Bose–Hubbard model on the trellis lattice at filling 1/4

Each site of the infinite trellis lattice (the 3.3.3.4.4 tiling, of ladders joined by zigzag bonds) holds any number of bosons, n = b†b. A site has 2 leg bonds, 1 rung bond and 2 zigzag bonds.
H = −Σ_leg K_ij − 3 Σ_rung K_ij − 2 Σ_zigzag K_ij + Σ u_i, with K_ij = b_i†b_j + h.c. and u = 20n(n − 1).
Bound e, the lowest energy per site at mean density ⟨n⟩ = 1/4.

Bounds and percentage ranges are rounded outwards (lower ends down, upper ends up). Gaps and other percentages come from the printed numbers.

Anderson's bound writes H as a sum of overlapping cluster Hamiltonians h, each at least its lowest level. A chemical potential handles the density: replacing u by v = u + 9n shifts e by 2.25. Each h conserves N = Σ n, so small N can be diagonalized (levels at or near the minimum are rounded down, to certified floors). For the tail of large N, h is bounded by a sum of one-site floors, since ±K_ij ≤ n_i + n_j.
A leg bond has h = −K₁₂ + (1/9)(v₁ + v₂). On |1, 1⟩, |2, 0⟩ (symmetrized) it is [2, −2; −2, 58/9]. For N = 0…2 the lowest levels are 0, −0.0001, 1.233. For whole n the floor is (20/9)n² − (20/9)n ≥ 0 on each end, so h ≥ 0 for all N.
A rung bond has 3 times the h of a leg bond.
A zigzag bond has 2 times the h of a leg bond.
So e ≥ −2.25 − 0.0001 + 1/2 × (−0.0003) − 0.0002 ≥ −2.251.

For the star of bonds around a site, let h be 0.5u + 3.58n at the centre, plus the mean of 0.15u + 0.57n − K over its 2 leg neighbours, plus 0.13u + 1.13n − 1.5K for its rung neighbour, plus the mean of 0.22u + 1.35n − 2K over its 2 zigzag neighbours. For N = 0…6 the lowest levels are 0, −0.4173, −0.417, −0.18, 0.327, 1.276, 3.46. For whole n the floor is 10n² − 10.92n ≥ 3n − 3.92 on the centre, 1.5n² − 1.715n ≥ 3n − 3.43 on each of 2 tips, 2.6n² − 2.97n ≥ 3n − 3.37 on one tip and 2.2n² − 2.525n ≥ 3n − 3.325 on each of 2 tips, so h ≥ 3N − 20.8, which is at least 0.2 from N = 7 on. The stars add up to H with u replaced by u + 6.63n, so e ≥ −1.6575 − 0.4173 ≥ −2.075.

Trial states bound e from above. The best Gutzwiller product of one-site states that was found has probabilities P(0), P(1), … ≈ 0.753, 0.244, 0.003, <0.001, … with |⟨b⟩| = 0.47. From its unrounded amplitudes, on-site energy 0.122 and hopping −1.965 give e ≤ −1.843. Products of clusters of 2 sites, holding all the rung bonds, give −1.868. Those of 4 sites, holding all the rung bonds and 1/4 of the zigzag bonds, give −1.875.

In the table, a cluster's bonds first have equal weights within a class, each with its share of its ends. Then each u, n and bond gets its own weight. The chemical potential is optimized for every entry. Sectors up to the listed N (lower for a row's smaller clusters) are certified one by one, on symmetric states, which hold the lowest level by Perron–Frobenius. A double star is a bond and every bond that touches it. A star's rim is the bonds among its tips. 'With all neighbours' adds every adjacent site, and all bonds among them. Gaps from the reweighted bounds to −1.875 are relative to T = 1.98, the size of the hopping energy in the cluster product.
clusters | sites | N ≤ | states in the largest sector | e ≥ (equal) | e ≥ (reweighted) | gap | seconds
bonds | 2, 2, 2 | 24 | 13 | −2.251 | −2.251 | 19% | 0.3
triangles + rung bonds | 3, 2 | 4 | 9 | −2.251 | −2.251 | 19% | 0.1
4-rings + zigzag bonds | 4, 2 | 5 | 14 | −2.251 | −2.251 | 19% | 0.05
two triangles on one bond + rung bonds | 4, 2 | 5 | 28 | −2.251 | −2.251 | 19% | 0.06
stars | 6 | 7 | 308 | −2.088 | −2.075 | 10% | 0.3
stars with their rims | 6 | 7 | 416 | −2.086 | −2.071 | 9.9% | 0.6
double stars | 9, 10, 8 | 12 | 37854 | −2.055 | −2.010 | 6.8% | 28
triangles with all neighbours | 10 | 12 | 147322 | −2.025 | −2.008 | 6.7% | 130
bonds with all neighbours | 9, 10, 8 | 12 | 73766 | −2.046 | −2.005 | 6.6% | 51

Once averaged over the lattice's symmetries, a state has the same ⟨n⟩, ⟨u⟩ and ⟨K⟩ throughout each class, and reweighting exploits that. The optimum of the equally weighted bonds with all neighbours has these uncertified averages (leaving out two clusters whose bonds' best weights are nearly 0, where any missing share lies):
part | averages | its best share of the class's u or K
α: 2 sites of degree 5 | ⟨n⟩ = 0.25, ⟨u⟩ = 0.077 | 0.54
β: 4 sites of degree 3 | ⟨n⟩ = 0.28, ⟨u⟩ = 0.063 | 0.22
γ: 4 sites of degree 3 | ⟨n⟩ = 0.25, ⟨u⟩ = 0.071 | 0.22
1 rung bond α–α | ⟨K⟩ = 0.47 | 0.76
4 leg bonds α–β | ⟨K⟩ = 0.45 | 0.98
4 zigzag bonds α–γ | ⟨K⟩ = 0.47 | 0.84
4 zigzag bonds β–γ | ⟨K⟩ = 0.49 | 0.15
2 rung bonds β–β | ⟨K⟩ = 0.54 | 0.23
2 leg bonds γ–γ | ⟨K⟩ = 0.46 | <0.01
After reweighting, ⟨u⟩ = 0.071 on sites, ⟨K⟩ = 0.47 on rung bonds, ⟨K⟩ = 0.45 to 0.46 on leg bonds and ⟨K⟩ = 0.46 on zigzag bonds. Leaving the weights of n, of u or of the bonds unoptimized gives −2.038, −2.030 or −2.041. With all weights free, also making equivalent sites agree on every P(n) up to n = 4 gives −2.004. Thus −2.004 ≤ e ≤ −1.875, and the Gutzwiller bound is too high by 1.6% to 8.2% of T.

With the hopping scaled by s, using reweighted stars with their rims:
s | e ≥ | Gutzwiller e ≤ | its largest |⟨b⟩|
1/4 | −0.506 | −0.433 | 0.44
1/2 | −1.021 | −0.886 | 0.45
3/4 | −1.543 | −1.357 | 0.46
5/4 | −2.604 | −2.339 | 0.47
3/2 | −3.141 | −2.846 | 0.48
2 | −4.224 | −3.879 | 0.48
As e is concave in s, the true hopping energy at s = 1 is at least (−4.224 + 1.875)/1 = −2.349 and at most (−1.875 + 0.506)/0.75 < −1.825.